Casimir bounds for Ni₁₀Fe₆ as a polyhedron of 22 triangles and 3 quadrilaterals

Sites 1, 2, 3, 5, 7, 9, 10, 12, 14, 15 are Ni²⁺ (s = 1); sites 4, 6, 8, 11, 13, 16 are Fe³⁺ (s = 5/2). H = Σ J Sᵢ·Sⱼ over 39 bonds (model values, cm⁻¹):
J = 40 on the path 3–4–…–9, the path 10–11–…–14, 1–4, 1–8, 2–6, 2–8, 3–6, 4–9, 4–10, 5–11, 6–12, 7–13, 8–14, 9–16, 10–16, 11–15, 13–15, 14–16, 15–16
J = −4 on 1–2, 1–3, 2–3, 5–10, 5–12, 7–12, 7–14, 9–10, 9–14, 10–15, 12–15, 14–15
Bound E₀, the lowest of its 2.8×10⁹ energies, by splitting H into solvable pieces.

Bounds, including those in the coupled state's steps, are rounded outwards (lower ones down, upper ones up). Gaps, the slack and its shares come from the printed numbers.

If H is a sum of pieces, E₀ is at least the sum of their lowest eigenvalues. S(A) sums the spins on the sites A, so S(A)² = Σ s(s+1) + 2Σ Sᵢ·Sⱼ. Two such spins of sizes a and b, coupled to c (written a ⊗ b → c), have S(A)·S(B) = [c(c+1) − a(a+1) − b(b+1)]/2. Images are under the 6 symmetries generated by (1 2)(4 6)(7 9)(10 12)(13 16) and (1 3 2)(4 6 8)(5 7 9)(10 12 14)(11 13 16).

Minimizing each bond, E₀ ≥ −12×4×1×1 − 27×40×1×(5/2 + 1) = −3828. That would need S₄·S(1,3,5,9,10) = −5×3.5 = −17.5, below its minimum −15.

A star is a site with some of its neighbours. A linear program shares the couplings among stars:
  40 S₅·S(4,6,11) ≥ −40×1×(15/2 + 1) = −340; likewise S₇·S(6,8,13) and S₉·S(4,8,16)
  40 S₁₀·S(4,11,16) ≥ −40×1×(15/2 + 1) = −340; likewise S₁₂·S(6,11,13) and S₁₄·S(8,13,16)
  40 S₁₅·S(11,13,16) ≥ −40×1×(15/2 + 1) = −340
  40 S₁·S(4,8) ≥ −40×1×(5 + 1) = −240; likewise S₂·S(6,8) and S₃·S(4,6)
  −4 S₁·S₂ ≥ −4×1×1 = −4; likewise S₁·S₃ and S₂·S₃
  −4 S₅·S₁₀ ≥ −4×1×1 = −4; likewise S₅·S₁₂, S₇·S₁₂, S₇·S₁₄, S₉·S₁₀ and S₉·S₁₄
  −4 S₁₀·S₁₅ ≥ −4×1×1 = −4; likewise S₁₂·S₁₅ and S₁₄·S₁₅
So E₀ ≥ −3×340 − 3×340 − 340 − 3×240 − 3×4 − 6×4 − 3×4 = −3148. Triangles such as S(1,2,3)² gain nothing. Bicliques such as S(5,15)·S(10,11,12) gain nothing.

Any state's mean energy bounds E₀ from above. A collinear state with 4, 6, 8, 11, 13, 16 down satisfies every bond and gives −27×100 − 12×4 = −2748. In a coupled state Sᵢ acts as gᵢS(A) (projection theorem), with g = 1 at first. Joining A to B adds the energy K times the product S(A)·S(B), where K = Σ J gᵢgⱼ over the bonds between them:
  Align S(1,2,9) to 3: g = 1/3, inner bonds −4×1 = −4.
  Align S(4,6) to 5: g = 1/2.
  Align S(7,12,14,15) to 4: g = 1/4, inner bonds −4×4×1 = −16.
  S₃ with S(4,6), 1 ⊗ 5 → 4: product (20 − 2 − 30)/2 = −6, K = 2×40×(1/2) = 40, energy −240; g scales by (2 − 6)/20 = −1/5 and 6/5.
  S(3,4,6) with S₁₁, 4 ⊗ 5/2 → 13/2: product (48.75 − 20 − 8.75)/2 = 10, K = 0, energy 0; g scales by (20 + 10)/48.75 = 8/13 and 5/13.
  S(3,4,6,11) with S₅, 13/2 ⊗ 1 → 11/2: product (35.75 − 48.75 − 2)/2 = −7.5, K = 2×40×(24/65) + 40×(5/13) = 584/13, energy −4380/13; g scales by (48.75 − 7.5)/35.75 = 15/13 and −2/13.
  S(3,4,5,6,11) with S₁₆, 11/2 ⊗ 5/2 → 8: product (72 − 35.75 − 8.75)/2 = 13.75, K = 0, energy 0; g scales by (35.75 + 13.75)/72 = 11/16 and 5/16.
  S(3,4,5,6,11,16) with S₁₀, 8 ⊗ 1 → 7: product (56 − 72 − 2)/2 = −9, K = 40×(99/338) − 4×(−11/104) + 40×(825/2704) + 40×(5/16) = 12453/338, energy < −331.58; g scales by (72 − 9)/56 = 9/8 and −1/8.
  S(3,4,5,6,10,11,16) with S₈, 7 ⊗ 5/2 → 19/2: product (99.75 − 56 − 8.75)/2 = 17.5, K = 0, energy 0; g scales by (56 + 17.5)/99.75 = 14/19 and 5/19.
  S(1,2,9) with S(3,4,5,6,8,10,11,16), 3 ⊗ 19/2 → 13/2: product (48.75 − 12 − 99.75)/2 = −31.5, K = −2×4×(−2079/25688)×(1/3) + 3×40×(6237/25688)×(1/3) + 3×40×(5/19)×(1/3) − 4×(−7/76)×(1/3) + 40×(315/1216)×(1/3) > 24.0308, energy < −756.97; g scales by (12 − 31.5)/48.75 = −2/5 and 7/5.
  S(1…6,8,9,10,11,16) with S₁₃, 13/2 ⊗ 5/2 → 9: product (90 − 48.75 − 8.75)/2 = 16.25, K = 0, energy 0; g scales by (48.75 + 16.25)/90 = 13/18 and 5/18.
  S(1…6,8,9,10,11,13,16) with S(7,12,14,15), 9 ⊗ 4 → 5: product (30 − 90 − 20)/2 = −40, K > 31.9737, energy < −1278.94.
So E₀ ≤ −4 − 16 − 240 − 4380/13 − 331.58 − 756.97 − 1278.94 < −2964.4, with S = 5.

method | certified E₀ | relative gap to −3071.4
39 bonds | ≥ −3828.0 | 25%
+ 450 stars | ≥ −3148.0 | 2.5%
+ 22 triangles | ≥ −3148.0 | 2.5%
+ 39 bicliques | ≥ −3148.0 | 2.5%
+ mixtures of S(A)², S(B)², S(A)·S(B) on pairs, ≤ 6 connected sites, stars or bicliques (1 s) | ≥ −3148.0 | 2.5%
SDP, ⟨O†O⟩ ≥ 0 for O linear in the spins (30 moments, <0.1 s) | ≥ −4614.0 | 50%
SDP, O quadratic (1370 moments, 4 s) | ≥ −3076.8 | 0.18%
collinear | ≤ −2748.0 | 11%
coupled | ≤ −2964.4 | 3.5%
matrix-product state (80 multiplets kept, S = 5, 6 s) | ≤ −3071.4 | 0

Uncertified ⟨Sᵢ·Sⱼ⟩, averaged over images, in the matrix-product state (coupled state in brackets): 0.94 (0.90) on 1–2, −2.90 (−2.77) on 1–4, −2.75 (−2.66) on 4–5, −2.73 (−2.58) on 4–10, 0.96 (0.96) on 5–10, −2.81 (−2.79) on 5–11, −2.80 (−2.72) on 10–11, 0.96 (0.98) on 10–15, −2.79 (−2.65) on 11–15. The last split's slack, −3071.4 + 3148 = 76.6, divides among its pieces by how far their means in that state (from unrounded correlations) exceed their minima:
piece | mean | minimum | share with images
40 S₁·S(4,8) | −231.7 | −240 | 33%
40 S₅·S(4,6,11) | −332.2 | −340 | 31%
40 S₁₀·S(4,11,16) | −333.1 | −340 | 27%
40 S₁₅·S(11,13,16) | −334.8 | −340 | 7%
−4 S₅·S₁₀ | −3.83 | −4 | 1%
−4 S₁·S₂ | −3.77 | −4 | 1%
−4 S₁₀·S₁₅ | −3.83 | −4 | 1%
Rounding makes the shares total 101%.